Where Temple's bound loses for ¹A₁, ³A₁ and ³B₂ in two electrons on charges 3/2, 1/2, 1/2 and 1/2 (square, R = 2.5 bohr)

Two electrons move in the continuum around fixed point charges: X(1), X(2), X(3) and X(4) go round a square of side R, where R = 2.5. In atomic units Ĥ = h₁ + h₂ + 1/r₁₂, with h = −∇²/2 − (3/2)/r_X(1) − (1/2)/r_X(2) − (1/2)/r_X(3) − (1/2)/r_X(4). Energies omit the Coulomb energy among the centres, 2·(1/4)/2.5 + 2·(3/4)/2.5 + (1/4)/3.536 + (3/4)/3.536 ≈ 1.083. The point group is C2v, with X(1) at (0, 0, 1.18), X(2) at (0, 1.77, −0.59), X(3) at (0, 0, −2.36) and X(4) at (0, −1.77, −0.59). In each of the sectors ¹A₁ (totally symmetric), ³A₁ and ³B₂ (transforming like y), the levels are E₀ ≤ E₁ ≤ …, with each multiplet counted once. How is a trial function's residual spread over kinetic energy, and what does weighting it gain?

Bounds are rounded outwards (lower ones and ρ down, upper ones up), and gaps and percentages come from the printed numbers. Gaps, w and w·m are rounded up, and shares of ‖r‖² down.

Certified lower bounds on the levels of h include −1.6777 (1a₁), −0.9862 (2a₁), −0.8549 (1b₂), −0.6259 (3a₁), −0.5832 (4a₁), −0.5120 (2b₂) and −0.4088 (3b₂). Their sums bound the levels of Ĥ, as the repulsion is positive. Bazley's projection, 1/r₁₂ ≥ (Q r₁₂ Q)⁻¹ with Q spanned by the pairs of 35 orbitals, restores part of it:

sector | some low configurations without repulsion | Bazley's E₀ ≥ | Bazley's E₁ ≥
¹A₁ | (1a₁)² −3.3554, 1a₁ 2a₁ −2.6639, 1a₁ 3a₁ −2.3036 | −2.6301 | −2.2466
³A₁ | 1a₁ 2a₁ −2.6639, 1a₁ 3a₁ −2.3036, 1a₁ 4a₁ −2.2609 | −2.3204 | −2.0060
³B₂ | 1a₁ 1b₂ −2.5326, 1a₁ 2b₂ −2.1897, 1a₁ 3b₂ −2.0865 | −2.1781 | −1.9190

For a normalized ψ of K symmetrized correlated Gaussians, λ = ⟨Ĥ⟩ is an upper bound and r = (Ĥ − λ)ψ is the residual. If λ < ρ ≤ E₁, then (Ĥ − E₀)(Ĥ − ρ) ≥ 0, which gives Temple's E₀ ≥ λ − ‖r‖²/(ρ − λ). Even with half its kinetic energy, h is certified to stay above −3.1. So with T the electrons' kinetic energy and any s > 0, Ĥ + c ≥ (T + s)/2 for c = 6.2 + s/2. Dividing the product by Ĥ + c discounts the residual's short wavelengths, and gives the weighted bound E₀ ≥ λ − μ(ρ + c)/(ρ − λ) for a certified μ ≥ 2⟨r|(T + s)⁻¹|r⟩. Both norms are rounded up far enough to cover the rounding of λ.

Both norms come from m(t) = ⟨r|exp(−tT)|r⟩, in which kinetic energies above about 1/t are damped: ‖r‖² = m(0), and μ must be at least 2∫exp(−st)m(t)dt over t > 0. That integrand is convex, so trapezoids overestimate it, and any μ ≥ Σ w·m will do. The weight w is exp(−st) times the lengths of the intervals beside t, with 2/s for the unbounded one. Each sector's first table has m for several bases, and that sum for the largest, all rounded up. Its second compares some smaller bases' gaps with their error, estimated by the height δ of their λ above the best one.

¹A₁ has ρ = −2.247, s = 2 and c = 7.2:

t | m, K = 16 | m, K = 64 | m, K = 256 | w | w·m
0 | 0.598 | 0.0992 | 0.0194 | 5.00×10⁻⁶ | 9.70×10⁻⁸
5×10⁻⁶ | not computed | not computed | 0.000969 | 2.00×10⁻⁵ | 1.94×10⁻⁸
2×10⁻⁵ | not computed | not computed | 0.000346 | 9.50×10⁻⁵ | 3.29×10⁻⁸
0.0001 | not computed | 0.00960 | 9.93×10⁻⁵ | 0.000480 | 4.77×10⁻⁸
0.0005 | 0.198 | 0.00358 | 3.26×10⁻⁵ | 0.00190 | 6.20×10⁻⁸
0.002 | 0.0699 | 0.00130 | 1.35×10⁻⁵ | 0.00947 | 1.28×10⁻⁷
0.01 | 0.0212 | 0.000347 | 4.10×10⁻⁶ | 0.0471 | 1.94×10⁻⁷
0.05 | 0.00577 | 8.61×10⁻⁵ | 1.03×10⁻⁶ | 0.172 | 1.78×10⁻⁷
0.2 | 0.00121 | 2.02×10⁻⁵ | 2.12×10⁻⁷ | 0.637 | 1.36×10⁻⁷
1 | 0.000159 | 1.85×10⁻⁶ | 1.25×10⁻⁸ | 0.244 | 3.05×10⁻⁹

The sum is at most 8.99×10⁻⁷. With μ = 8.99×10⁻⁷ and λ = −2.5939549 the gap is 8.99×10⁻⁷·4.953/0.3469549 ≤ 0.0000129, against Temple's 0.0194/0.3469549 ≤ 0.0560. So E₀ ∈ [−2.5939678, −2.5939549].

K | λ | δ | ‖r‖² | μ | Temple gap/δ | weighted gap/δ
1 | −2.397 | 0.197 | 2.02 | 0.302 | 68 | 51
2 | −2.532 | 0.0620 | 1.84 | 0.103 | 104 | 29
4 | −2.563 | 0.0310 | 1.33 | 0.0433 | 136 | 22
16 | −2.5919 | 0.00205 | 0.598 | 0.00415 | 846 | 29
32 | −2.59366 | 0.000295 | 0.221 | 0.000640 | 2161 | 31

³A₁ has ρ = −2.006, s = 2 and c = 7.2:

t | m, K = 16 | m, K = 64 | m, K = 256 | w | w·m
0 | 0.441 | 0.0906 | 0.0224 | 5.00×10⁻⁶ | 1.12×10⁻⁷
5×10⁻⁶ | not computed | not computed | 0.00183 | 2.00×10⁻⁵ | 3.66×10⁻⁸
2×10⁻⁵ | not computed | not computed | 0.000674 | 9.50×10⁻⁵ | 6.41×10⁻⁸
0.0001 | not computed | 0.0101 | 0.000184 | 0.000480 | 8.84×10⁻⁸
0.0005 | 0.125 | 0.00419 | 5.80×10⁻⁵ | 0.00190 | 1.11×10⁻⁷
0.002 | 0.0525 | 0.00152 | 2.30×10⁻⁵ | 0.00947 | 2.18×10⁻⁷
0.01 | 0.0232 | 0.000483 | 7.63×10⁻⁶ | 0.0471 | 3.60×10⁻⁷
0.05 | 0.00660 | 0.000135 | 2.34×10⁻⁶ | 0.172 | 4.03×10⁻⁷
0.2 | 0.00184 | 3.49×10⁻⁵ | 5.52×10⁻⁷ | 0.637 | 3.52×10⁻⁷
1 | 0.000198 | 3.37×10⁻⁶ | 5.42×10⁻⁸ | 0.244 | 1.33×10⁻⁸

The sum is at most 1.76×10⁻⁶. With μ = 1.76×10⁻⁶ and λ = −2.3151924 the gap is 1.76×10⁻⁶·5.194/0.3091924 ≤ 0.0000296, against Temple's 0.0224/0.3091924 ≤ 0.0725. So E₀ ∈ [−2.3152220, −2.3151924].

K | λ | δ | ‖r‖² | μ | Temple gap/δ | weighted gap/δ
1 | −2.120 | 0.195 | 1.64 | 0.273 | 74 | 64
2 | −2.257 | 0.0582 | 1.58 | 0.0873 | 108 | 31
4 | −2.288 | 0.0272 | 1.12 | 0.0340 | 146 | 23
16 | −2.3127 | 0.00249 | 0.441 | 0.00441 | 577 | 30

³B₂ has ρ = −1.919, s = 2 and c = 7.2:

t | m, K = 16 | m, K = 64 | m, K = 256 | w | w·m
0 | 0.365 | 0.0674 | 0.0230 | 5.00×10⁻⁶ | 1.15×10⁻⁷
5×10⁻⁶ | not computed | not computed | 0.00189 | 2.00×10⁻⁵ | 3.78×10⁻⁸
2×10⁻⁵ | not computed | not computed | 0.000534 | 9.50×10⁻⁵ | 5.08×10⁻⁸
0.0001 | not computed | 0.00690 | 0.000150 | 0.000480 | 7.20×10⁻⁸
0.0005 | 0.0918 | 0.00295 | 4.88×10⁻⁵ | 0.00190 | 9.28×10⁻⁸
0.002 | 0.0352 | 0.00115 | 2.27×10⁻⁵ | 0.00947 | 2.15×10⁻⁷
0.01 | 0.0144 | 0.000360 | 9.15×10⁻⁶ | 0.0471 | 4.31×10⁻⁷
0.05 | 0.00453 | 0.000102 | 2.84×10⁻⁶ | 0.172 | 4.89×10⁻⁷
0.2 | 0.00135 | 2.74×10⁻⁵ | 7.03×10⁻⁷ | 0.637 | 4.48×10⁻⁷
1 | 0.000196 | 2.64×10⁻⁶ | 7.08×10⁻⁸ | 0.244 | 1.73×10⁻⁸

The sum is at most 1.97×10⁻⁶. With μ = 1.97×10⁻⁶ and λ = −2.1698845 the gap is 1.97×10⁻⁶·5.281/0.2508845 ≤ 0.0000415, against Temple's 0.0230/0.2508845 ≤ 0.0917. So E₀ ∈ [−2.1699260, −2.1698845].

K | λ | δ | ‖r‖² | μ | Temple gap/δ | weighted gap/δ
1 | −1.973 | 0.197 | 1.36 | 0.252 | 128 | 125
2 | −2.110 | 0.0599 | 1.42 | 0.0857 | 124 | 40
4 | −2.150 | 0.0199 | 1.01 | 0.0301 | 220 | 35
16 | −2.1682 | 0.00168 | 0.365 | 0.00306 | 872 | 39

At most 2.72 m(t) of ‖r‖² can lie at kinetic energies T < 1/t, so the rest lies higher. That share is shown for the largest basis, using a lower bound on its ‖r‖². The table also gives the factors by which the error and the two norms fall as K grows, and the enclosure's width relative to the ionization energy (the ion's ground energy, from a separate trial function, less this level's upper bound: −1.677 + 2.593 = 0.916 for ¹A₁, −1.677 + 2.315 = 0.638 for ³A₁, −1.677 + 2.169 = 0.492 for ³B₂).

sector | share of ‖r‖² | K | δ falls by | μ by | ‖r‖² by | width | seconds for the largest basis
¹A₁ | 1 − 2.72·0.000969/0.0193 ≥ 86% at T > 200000 | 4 → 32 | 105 | 68 | 6.0 | 0.0014% | 110
³A₁ | 1 − 2.72·0.00183/0.0223 ≥ 77% at T > 200000 | 2 → 16 | 23 | 20 | 3.6 | 0.0046% | 110
³B₂ | 1 − 2.72·0.00189/0.0229 ≥ 77% at T > 200000 | 2 → 16 | 36 | 28 | 3.9 | 0.0084% | 120